8 to 104 fermions held together by springs and Coulomb repulsion

N identical fermions move in the three-dimensional continuum at zero total momentum, with H = Σpᵢ²/2m + Σv(rᵢⱼ) over all pairs and v(r) = r² + 3/r. Units are ħ = m = 1. They have three spin states. Bound the bottom E of the spectrum when these hold 3 + 3 + 2, 3 + 3 + 3, 6 + 5 + 5 or 35 + 35 + 34 particles.

Bounds are rounded outwards (lower ones down, upper ones up). Gaps come from the printed numbers.

Pairs. At zero total momentum H is the sum over pairs of ap² + v with a = 2/N (Hall–Post), so an even pair is above that operator's lowest even level, and an odd pair above its lowest odd one. Even pairs outnumber odd ones by at most Σ(column − row) over the Young diagram whose columns are the spin populations.
Stars. H is also half the sum, over each choice of a central particle, of the others moving independently around it in ap² + v with a = 1/(N − 1) (Lévy-Leblond). They must fill its levels by Pauli's rule. Let Fₙ be the sum of the lowest n states; labels such as 1p count the levels within a partial wave. A spin state with n particles then contributes [(N − n)Fₙ + nFₙ₋₁]/2.
Upper bounds come from determinants of oscillator orbitals, the lowest being exp(−r²/2s), filled in the order x, y, z, xx, xy, xz, yy, …. With Q quanta, their internal kinetic energy is (Q + (3/2)(N − 1))/2s, and their potential energy is a sum of Talmi integrals Iₖ, the means of v in the densities r²ᵏ exp(−r²/2s). As v is convex in r², any tangent α + λr² lies below it, and that solvable problem bounds E from the same side (envelope theory).

N = 3 + 3 + 2. At a = 1/4 the even and odd levels are at least 4.838 and 5.217. The diagram gives 0, so at least 14 of the 28 pairs are odd, and E ≥ 14 × 4.838 + 14 × 5.217 ≥ 140.7. At a = 1/7 the lowest states are at or above 4.608 (1s) and 4.830 (1p ×3), so E ≥ 5 F₃ + 6 F₂ + F₁ = 5 × 14.268 + 6 × 9.438 + 1 × 4.608 ≥ 132.5. The determinant has Q = 5 and ⟨H⟩ = 7.75/s + 12I₀ + 12I₁ + 4I₂. At s = 0.454, I₀, I₁, … ≈ 4.914, 4.638, 5.073, so ⟨H⟩ ≈ 17.1 + 134.9 and E ≤ 152.0. The tangent at r = 1.34 has α ≈ 3.358 and λ ≈ 0.3766, so E ≥ 28α + 15.5√(16λ) ≥ 132.0.

N = 3 + 3 + 3. At a = 2/9 the even and odd levels are at least 4.784 and 5.123. The diagram gives 0, so at least 18 of the 36 pairs are odd, and E ≥ 18 × 4.784 + 18 × 5.123 ≥ 178.3. At a = 1/8 the lowest states are at or above 4.563 (1s) and 4.758 (1p ×3), so E ≥ 9 F₃ + 4.5 F₂ = 9 × 14.079 + 4.5 × 9.321 ≥ 168.6. The determinant has Q = 6 and ⟨H⟩ = 9/s + 15I₀ + 15I₁ + 6I₂. At s = 0.44, I₀, I₁, … ≈ 4.9286, 4.6057, 5.0046, so ⟨H⟩ ≈ 20.5 + 173.0 and E ≤ 193.5. The tangent at r = 1.33 has α ≈ 3.383 and λ ≈ 0.3624, so E ≥ 36α + 18√(18λ) ≥ 167.7.

N = 6 + 5 + 5. At a = 1/8 the even and odd levels are at least 4.563 and 4.758. The diagram gives −20, so at least 70 of the 120 pairs are odd, and E ≥ 50 × 4.563 + 70 × 4.758 ≥ 561.2. At a = 1/15 the lowest states are at or above 4.388 (1s), 4.493 (1p ×3) and 4.686 (1d ×5), so E ≥ 5 F₆ + 14 F₅ + 5 F₄ = 5 × 27.239 + 14 × 22.553 + 5 × 17.867 ≥ 541.2. The determinant has Q = 17 and ⟨H⟩ = 19.75/s + (2239/64)I₀ + (923/16)I₁ + (305/32)I₂ + (191/16)I₃ + (375/64)I₄. At s = 0.36, I₀, I₁, … ≈ 5.069, 4.460, 4.648, 5.064, 5.581, so ⟨H⟩ ≈ 54.9 + 572.1 and E ≤ 627.0. The tangent at r = 1.29 has α ≈ 3.4884 and λ ≈ 0.30125, so E ≥ 120α + 39.5√(32λ) ≥ 541.2.

N = 35 + 35 + 34. At a = 1/52 the even and odd levels are at least 4.174 and 4.204. The diagram gives −1648, so at least 3502 of the 5356 pairs are odd, and E ≥ 1854 × 4.174 + 3502 × 4.204 ≥ 22461. At a = 1/103 the lowest states are at or above 4.103 (1s), 4.118 (1p ×3), 4.148 (1d ×5), 4.192 (1f ×7), 4.249 (1g ×9) and 4.318 (1h ×11), so E ≥ 69 F₃₅ + 70 F₃₄ + 17 F₃₃ = 69 × 147.962 + 70 × 143.644 + 17 × 139.326 ≥ 22633. The determinant has Q = 311 and ⟨H⟩ = 232.75/s + ⟨V⟩. At s = 0.191, ⟨H⟩ ≈ 1219 + 25289 and E ≤ 26508. The tangent at r = 1.22 has α ≈ 3.6885 and λ ≈ 0.17394, so E ≥ 5356α + 465.5√(208λ) ≥ 22555.

Summary. The first bound puts every pair in the even level. The gap is between the best lower bound and the upper one, relative to the trial state's kinetic energy.
N | no Pauli rule | parity | stars | envelope | upper bound | gap
3 + 3 + 2 | 135.4 | 140.7 | 132.5 | 132.0 | 152.0 | 66% (parity)
3 + 3 + 3 | 172.2 | 178.3 | 168.6 | 167.7 | 193.5 | 74% (parity)
6 + 5 + 5 | 547.5 | 561.2 | 541.2 | 541.2 | 627.0 | 120% (parity)
35 + 35 + 34 | 22355 | 22461 | 22633 | 22555 | 26508 | 318% (stars)